First stop band for sound in a laminate of two layers

Longitudinal waves cross an infinite laminate of period 1, obeying −(p u′)′ = λ w u with λ = (2πν)². Its layers have thicknesses d = 0.4 and 0.6, moduli p = 1 and 10, and densities w = 12 and 2. Bound the frequencies ν₁ and ν₂ at the edges of the first gap.

Bounds are rounded outwards (lower ones down, upper ones up). Percentages come from the printed numbers, and those after “at least” are rounded down.

The edges are the two lowest antiperiodic eigenvalues λⱼ = 1/xⱼ, and by Hadamard's theorem the period's transfer matrix has (2 + tr T)/4 = Π(1 − λxⱼ). A layer with r = d/p, m = wd and φ² = λrm multiplies (u, pu′) by [[cos φ, r sin φ/φ], [−λm sin φ/φ, cos φ]]. The running product T is a power series with exact rational coefficients, shown here cut short and rounded:

through layer | r | m | T₁₁ | T₁₂ | T₂₁ | T₂₂
1 | 0.4 | 4.8 | 1 − 0.96λ + 0.1536λ² | 0.4 − 0.128λ | −4.8λ + 1.536λ² | 1 − 0.96λ + 0.1536λ²
2 | 0.06 | 1.2 | 1 − 1.284λ + 0.283992λ² | 0.46 − 0.20072λ | −6λ + 2.8752λ² | 1 − 1.476λ + 0.347736λ²

The full, unrounded product has
(2 + tr T)/4 ≈ 1 − 0.69 λ + 0.15793200 λ² − 0.014427754 λ³ + 0.00070538744 λ⁴ − 2.1448905×10⁻⁵ λ⁵ + …

The xⱼ are the Green's operator's eigenvalues, all positive, and Newton's identities give its traces sₙ = Σ xⱼⁿ:
s₁ = Σr Σm/4 = 0.46×6/4 = 0.69
s₂ ≈ 0.69 s₁ − 0.15793200 × 2 ≈ 0.16023600
s₃ ≈ 0.69 s₂ − 0.15793200 s₁ + 0.014427754 × 3 ≈ 0.044873022
s₄ ≈ 0.69 s₃ − 0.15793200 s₂ + 0.014427754 s₁ − 0.00070538744 × 4 ≈ 0.012789594
s₅ ≈ 0.69 s₄ − 0.15793200 s₃ + 0.014427754 s₂ − 0.00070538744 s₁ + 2.1448905×10⁻⁵ × 5 ≈ 0.0036703065

Since x₁ ≤ s₁, ν₁ ≥ 0.191 (Lyapunov, Krein). The ratio sₙ/sₙ₋₁ bounds x₁ from below, being a weighted mean of the xⱼ. Likewise the roots of (s₃ − xs₂)(s₅ − xs₄) = (s₄ − xs₃)² are Ritz values, and bound x₁ and x₂ from below. From these s₂ to s₅, x² − 0.3972428x + 0.03142796 ≈ 0, so x₁ ≥ 0.28818 and x₂ ≥ 0.109. Each leaves less of s₅ for the other: x₁⁵ + x₂⁵ ≤ s₅, with x₂ ≤ x₁, gives x₁ ≤ 0.32552 and x₂ ≤ 0.279. The exact traces confirm all four. Without rounding, in terms of ν = 1/(2π√x), and ending at other traces, against a true gap of about 0.02398 (uncertified, from the roots of 2 + tr T):

last trace | ν₁ | ν₂ | share of the gap proved
1 | ≥ 0.191 | ≥ 0.270 | none
2 | [0.251, 0.331] | ≥ 0.299 | none
3 | [0.266, 0.301] | ≥ 0.299 | none
4 | [0.274, 0.298] | [0.300, 1.034] | 8.34%
5 | [0.278, 0.297] | [0.301, 0.482] | 16.7%
6 | [0.2848, 0.2933] | [0.305, 0.335] | 48.8%
7 | [0.2887, 0.2902] | [0.3112, 0.3157] | 87.6%
8 | [0.28934, 0.28950] | [0.31310, 0.31366] | 98.4%
9 | [0.289407, 0.289423] | [0.313359, 0.313428] | 99.8%

Nine traces take 15 ms and forbid 0.289423 < ν < 0.313359, a band 7.9% as wide as its central frequency. By their upper bounds, the two edges supply at least 43% and 37% of s₁, and 61% and 38% of s₃. The travel time is Σ√(rm) ≈ 1.39 + 0.268, so Bragg's condition gives ν ≈ 0.302, inside the gap.